Quantum free energy of a triangle of quartic wells at T = 1/2

With ħ and Boltzmann's constant 1, H = (p_x² + p_y² + p_z²)/2 + V on the whole of space, and V = −x² + xy + xz − y² + yz − z² + x⁴ + y⁴ + z⁴. Bound F = −T ln Z, where Z = tr e^(−H/T).

Bounds are rounded outwards (lower ones down, upper ones up), and the gaps between them come from the printed numbers, unless stated otherwise.

Take a Gaussian state centred at 0 with covariances [3/8, −1/16, −1/16; −1/16, 3/8, −1/16; −1/16, −1/16, 3/8] in position and [17/20, 1/10, 1/10; 1/10, 17/20, 1/10; 1/10, 1/10, 17/20] in momentum. By Wick, ⟨x⁴⟩ = 27/64, ⟨y⁴⟩ = 27/64, ⟨z⁴⟩ = 27/64, ⟨x²⟩ = 3/8, ⟨xy⟩ = −1/16, ⟨xz⟩ = −1/16, ⟨y²⟩ = 3/8, ⟨yz⟩ = −1/16 and ⟨z²⟩ = 3/8, so ⟨H⟩ = 51/40 + 27/64 + 27/64 + 27/64 − 3/8 − 1/16 − 1/16 − 3/8 − 1/16 − 3/8 = 393/320. The covariances' product has eigenvalues (n + ½)² = 21/80, 21/64, 21/64, and those Bose occupations give the entropy S = Σ[(n + 1)ln(n + 1) − n ln n] ≈ 0.5991. Any state has ⟨H⟩ − TS ≥ F (Gibbs–Bogoliubov), so F ≤ 0.9286.

Oscillator states |n,m,l⟩ of frequencies 3/2, 3/2 and 3/2 have ⟨H⟩ = (2/3)n² + (2/3)m² + (2/3)l² + (3/4)n + (3/4)m + (3/4)l + 9/8, whose lowest values are 1.125, 2.542, 2.542, 2.542, 3.958, 3.958, 3.958. By Peierls's inequality their Boltzmann factors sum to at most Z, so all those with n, m, l ≤ 9 together give F ≤ 1.0390.

From below, V = (3/4)x² + xy + xz + (3/4)y² + yz + (3/4)z² − 147/64 + P with P = (x² − 7/8)² + (y² − 7/8)² + (z² − 7/8)² ≥ 0. Dropping P lowers every level, and leaves a harmonic well with floor −147/64, Hessian [3/2, 1, 1; 1, 3/2, 1; 1, 1, 3/2] and ω² = 1/2, 1/2, 7/2. The floor plus Σ T ln(2 sinh(ω/2T)), about −2.29688 + 0.21428 + 0.21428 + 0.92341, gives F ≥ −0.9450.

Another split, picked for its gap in a larger basis, is V = 3x² + xy + xz + 3y² + yz + 3z² − 12 + P with P = (x² − 2)² + (y² − 2)² + (z² − 2)². Now keep P, and let Π project on the harmonic well's states of few quanta. The levels of ΠHΠ bound F from above. Replacing P by the smaller PΠ(ΠPΠ)⁻¹ΠP (Bazley–Fox) bounds it from below, and changes only finitely many harmonic levels, so the rest sum exactly. Gaps are relative to the estimated mean energy above V's minimum, Δ ≈ 2.63.
quanta | states | F ≥ | F ≤ | gap/Δ | time
1 | 4 | −4.580 | 1.416 | 228% | 0.01 s
2 | 10 | −2.587 | 0.910 | 133% | 0.02 s
3 | 20 | −0.645 | 0.814 | 55% | 0.03 s
4 | 35 | 0.543 | 0.751 | 7.9% | 0.04 s
6 | 84 | 0.708 | 0.722 | 0.53% | 0.1 s
8 | 165 | 0.7145 | 0.7164 | 0.072% | 0.3 s
11 | 364 | 0.71530 | 0.71543 | 0.0049% | 1 s
14 | 680 | 0.7153515 | 0.7153587 | 0.00027% | 4 s
With 84 states the first levels lie in [0.871, 0.876], [1.78, 1.83], [1.78, 1.83], [2.78, 2.82], [2.93, 2.98], [2.93, 2.98], [3.42, 3.48]. With the first split, 84 states would leave an unrounded gap of 12% of Δ. That split's harmonic bound beats the first row's lower bound.

These are the bounds on F over a range of temperatures, with each simple method's parameters chosen anew.
T | harmonic: F ≥ | 680 states | Gaussian: F ≤ | Peierls: F ≤
1 | −2.050 | [−0.037, −0.036] | 0.320 | 0.387
1/2 | −0.945 | [0.715, 0.716] | 0.929 | 1.039
1/4 | −0.646 | [0.861, 0.862] | 1.020 | 1.123
1/8 | −0.584 | [0.873, 0.874] | 1.025 | 1.124